Diffusion coefficient of a lattice gas whose particles have two internal states

Each site of an infinite chain is empty (0) or holds one particle, in state X or Y. Strings of adjacent sites change at these rates:
X0 ⇌ 0X: 2 both ways
XY ⇌ YX: 1 both ways
X ⇌ Y: 1 forward, 2/3 back
In equilibrium the sites are independent, and 0, X, Y have probabilities 2/7, 2/7, 3/7. Particles are conserved, so there is no gap: if nothing else is conserved, hydrodynamics predicts that a wave of small wave number k relaxes at the rate Dk². Bound the Green–Kubo coefficient D.

Bounds are rounded outwards (lower ones down, upper ones up). Percentages come from the printed bounds, and the one after “at least” is rounded down.

The density is 5/7, and the particle number's variance per site is χ = 10/49. By the Varadhan–Spohn formula, Dχ is the infimum of ΣPc(d + δG)². The sum is over the forward moves, of probability P, rate c and particle displacement d, and δG is the change in any weighted count G of local patterns. G = 0 gives Dχ ≤ (4/49)(2) = 8/49, so D ≤ 4/5.

Upper bounds. Let N count a pattern, with * for any site. Scaling one count optimally removes b²/A, where b = ΣPc·d·δG and A = ΣPc·δG². For G = N(XY) − N(YX), the flux Pc splits by (d, δG), apart from (0, 0), as (0, −2): 24/2401, (0, −1): 260/2401, (0, 1): 20/343, (1, 0): 128/2401, (1, 1): 192/2401, (1, 2): 72/2401. The distinct gains from a pattern of up to 3 sites that contains no 0, alone or less its mirror image:
G | b | A | D ≤
N(XY) | 24/343 | 646/2401 | 0.7109
N(XXY) | 48/2401 | 0.1214 | 0.7839
N(XYY) | 72/2401 | 0.1472 | 0.7701
N(XY) − N(YX) | 48/343 | 976/2401 | 0.5640
N(XXY) − N(YXX) | 96/2401 | 0.1293 | 0.7395
N(XYY) − N(YYX) | 144/2401 | 0.1960 | 0.7101
Together, N(XY) − N(YX) and N(X*Y) − N(Y*X) have A = [[976,−312], [−312,904]]/2401 and b = (48/343, 0). The weights −A⁻¹b = (−0.387, −0.134) remove b·A⁻¹b, and give D ≤ 0.5347.

Lower bounds. Take other reversible rates a, of either sign, on the same moves, such that forward minus backward rates in a window equal h(window less its last site) − h(window less its first). Then ΣPa·δG = 0 for every G, and Cauchy–Schwarz gives Dχ ≥ (ΣPad)²/Σ(Pa²/c).
With each rule padded to 2 sites (an odd extra site goes on the right), take a = 1 for X0→0X, 1 for XY→YX, and otherwise 0. Then h = [X], where brackets test a pattern. So Dχ ≥ (4/49)²/(8/49), and D ≥ 1/5.
With each rule padded to 3 sites (an odd extra site goes on the right), take a = 7 for X00→0X0, 7 for X0X→0XX, 7 for X0Y→0XY, 2 for XY0→YX0, 2 for XYX→YXX, 2 for XYY→YXY, 3 for 0XX→0YX, 3 for 0XY→0YY, −3 for XX0→XY0, −3 for YX0→YY0, and otherwise 0. Then h = 7[X*] − 3[XX] − 3[XY] + 2[YX] + 2[YY]. So Dχ ≥ (4/7)²/(1214/343), and D ≥ 0.4520.

Optimizing over all patterns, or all such rates, within a window:
sites | independent choices of a | D ≥ | D ≤ | seconds
2 | 1 | 0.2000 | 0.5640 | <0.01
3 | 3 | 0.4530 | 0.5322 | 0.01
4 | 10 | 0.4737 | 0.5271 | 0.07
5 | 28 | 0.5141 | 0.5263 | 0.8
6 | 87 | 0.5183 | – | 1

So 0.5183 ≤ D ≤ 0.5263, a width of 1.5% of the upper bound. The uncorrelated estimate G = 0 is too high by at least 52%. With the same rates at other densities (a on 5 sites, G on 4):
density | bound from G = 0 | D ≥ | D ≤
5/23 | 0.8000 | 0.7101 | 0.7150
5/11 | 0.8000 | 0.6150 | 0.6243
15/17 | 0.8000 | 0.4506 | 0.4654
45/47 | 0.8000 | 0.4227 | 0.4382